Freezing one spin at a time: a lower bound for an icosahedron in the Hubbard model

The 12 sites have one orbital each, and the 30 bonds are 1–2–…–7, 8–9–10–11–12, 1–6, 1–8, 1–9, 1–12, 2–6, 2–7, 2–9, 3–7, 3–9, 3–10, 4–7, 4–10, 4–11, 5–7, 5–11, 5–12, 6–12, 8–10, 8–11 and 8–12. The Hamiltonian is H = −t Σ hᵢⱼ + U Σ nᵢ↑nᵢ↓, where hᵢⱼ = Σσ (c†ᵢσ cⱼσ + h.c.) hops along a bond. Here t = 1 and U = 2, so energies are in units of t.

We bound E₀, the lowest energy of this finite lattice model with six electrons, from below using only 12×12 matrices.

Bounds are rounded outwards (lower ones down, upper ones up), unless marked “about”. Percentages come from the printed numbers.

The one-electron levels are −5, −2.236 (three times), 1 (five times) and 2.236 (three times), so six free electrons leave an open shell, with four in the three orbitals at −2.236. Minimizing the one-body part and the interaction separately gives about −18.94. From above, the best determinant found, with Sᶻ = 1, gives −17.623 and a Lanczos vector of spin 1 over 48,400 determinants gives E₀ ≤ −17.798, a correlation energy of 0.175.

Every multiplet has a state with three electrons of each spin. Write H = H↑ + H↓, where H↑ has the up spins' one-body terms and half of the interaction. The down electrons don't move in H↑ (a Falicov–Kimball model), so its minimum is found by freezing them on three sites, raising those by 1, and filling the lowest three levels. H↓ has the same minimum. There are 220 patterns, in 5 symmetry classes, and all were bounded in interval arithmetic in <0.01 s. A bond is cut if just one of its ends holds a frozen electron.

frozen on | equivalent patterns | bonds cut | moving electrons there | energy ≥
{1, 2, 4} | 60 | 13 | 0.31 | −9.1067
{1, 2, 6} | 20 | 9 | 0.34 | −9.0469
{1, 2, 5} | 60 | 13 | 0.39 | −9.0191
{1, 2, 3} | 60 | 11 | 0.44 | −8.9410
{1, 3, 5} | 20 | 15 | not unique | −8.9245

With {1, 2, 4} frozen, the filled levels are −4.782, −2.236 and −2.089, and the next is −1.715. Before rounding, the filled levels add up to the table's first energy, so E₀ ≥ 2×(−9.1067) = −18.2134. That closes 64% of the distance from −18.94 to the upper bound and leaves 237% of the correlation energy. A term Σ wᵢ(nᵢ↑ − nᵢ↓) can be moved from one half to the other, but all sites are equivalent and the bound is concave in w, so that gains nothing. For other U and electron numbers N the same steps give:

U | N | a lowest pattern at w = 0 | bonds cut | E₀ ≥ | E₀ ≤ (determinant)
−4 | 6 | {1, 3, 5} | 15 | −24.265 | −22.341
0.5 | 6 | {1, 2, 4} | 13 | −18.741 | −18.611
4 | 6 | {1, 2, 4} | 13 | −17.668 | −16.334
8 | 6 | {1, 2, 4} | 13 | −16.928 | −13.961
16 | 6 | {1, 2, 6} | 9 | −16.257 | −11.380
2 | 2 | {1} | 5 | −9.861 | −9.833
2 | 4 | {1, 2} | 8 | −14.198 | −13.976
2 | 8 | {1, 3, 5, 8} | 18 | −21.132 | −20.749
2 | 10 | {1, 2, 4, 5, 8} | 19 | −18.466 | −17.504
2 | 12 | {1, 4, 6, 7, 8, 10} | 18 | −15.715 | −14.239